Two fermions and an impurity in a one-dimensional trap

Two identical fermions A of mass 3 and an atom B of mass 1 move on a continuous line, each in a harmonic trap with ħ = ω = 1. Pairs repel by gδ(x − x′), with g(AB) = 2. E is the third level of odd parity of the internal motion, without the centre of mass's ½.

Bounds are rounded outwards (lower ones down, upper ones up). Gaps come from the printed numbers.

In mass-scaled coordinates this is a plane oscillator, where a pair of reduced mass μ makes a δ line of strength γ = g√μ: 2√(3/4) = 1.7321 for AB. Each ordering fills a wedge of angle φ, with cos²φ = (3/2) × (3/4)/3² = 1/8 (69.295°) for AAB and cos²φ = (3/4) × (3/4)/1² = 9/16 (41.410°) for ABA. Free levels are 2, 4, 4, 6, 6, 6, 8, 8, …, and hard cores on all three pairs give 3 + 180°/69.295° in AAB, so 4 ≤ E ≤ 5.598.

In the free states with (2, 1) and (0, 3) quanta along and across AA, √π V = 2 × 1.7321 × [[0.2119, 0.2250], [0.2250, 0.6904]] ≈ [[0.734, 0.779], [0.779, 2.392]], with eigenvalues 0.425 and 2.701, so first order estimates 4 + 2.701/√π = 5.524.

Weinstein weakens each line by letting it act on only n Hermite modes. With G their free resolvent, each negative eigenvalue of 1/γ + G(ε) is a level lifted above ε. Take ε = 4.48 and the mode x exp(−x²/2), which leaves 2.98 for the motion across. On one line G = Γ(−1.24)/2Γ(−0.74) = −0.4333. Between lines whose directions differ by θ, √π G = Σⱼ C(2j, j) 4⁻ʲ cos²ʲ⁻¹θ (cos²θ − 2j sin²θ)/(2j + 2 − ε):
AB and the other AB, θ = 180° − 41.410°: −√(9/16) × [−1/2.48 + (5/32)/0.48 − (513/2048)/1.52 − 0.204/3.52 − 0.143/5.52 + …], so the whole series gives G = 0.1489.
On the normalized difference of the AB modes, 1/γ + G = 0.5774 − 0.4333 − 0.1489 ≈ −0.0048. Of three free levels under 4.48, two can stay, so E ≥ 4.48. At 4.53, 0.049 lifts zero of three, too few.

Rayleigh–Ritz with polynomials in each wedge's polar coordinates gives upper bounds. Gaps are relative to the shift from 4, about 0.943.
n | trial functions | lower | upper | gap | time
1 | hard cores | 4.48 | 5.60 | 119% | 40 ms
2 | hard cores | 4.91 | 5.60 | 73% | 50 ms
4 | 40 | 4.9421 | 4.9434 | 0.14% | 60 ms
8 | 84 | 4.94321 | 4.94334 | 0.014% | 80 ms
16 | 180 | 4.943319 | 4.943337 | 0.0019% | 0.15 s
32 | 288 | 4.9433337 | 4.9433365 | 0.00030% | 0.39 s
So 4.9433337 ≤ E ≤ 4.9433365.

The same methods enclose the other low levels of this symmetry.
level | free | bounds (lower at n = 8) | all cores hard
lowest | 2 | [3.013831, 3.013866] | 1 + 180°/69.295° ≈ 3.598 in AAB
second | 4 | [4.303141, 4.303148] | 1 + 180°/41.410° ≈ 5.347 in ABA
fourth | 6 | [6.041336, 6.041337] | 1 + 360°/69.295° ≈ 6.195 in AAB
fifth | 6 | [6.260998, 6.261019] | 3 + 180°/41.410° ≈ 7.347 in ABA
sixth | 6 | [6.88794, 6.88823] | 5 + 180°/69.295° ≈ 7.598 in AAB

Scaling all couplings:
g(AB) | lower at n = 16 | upper
0.2 | 4.1450421 | 4.1450423
1 | 4.5963968 | 4.5964021
4 | 5.258724 | 5.258753
20 | 5.539428 | 5.539457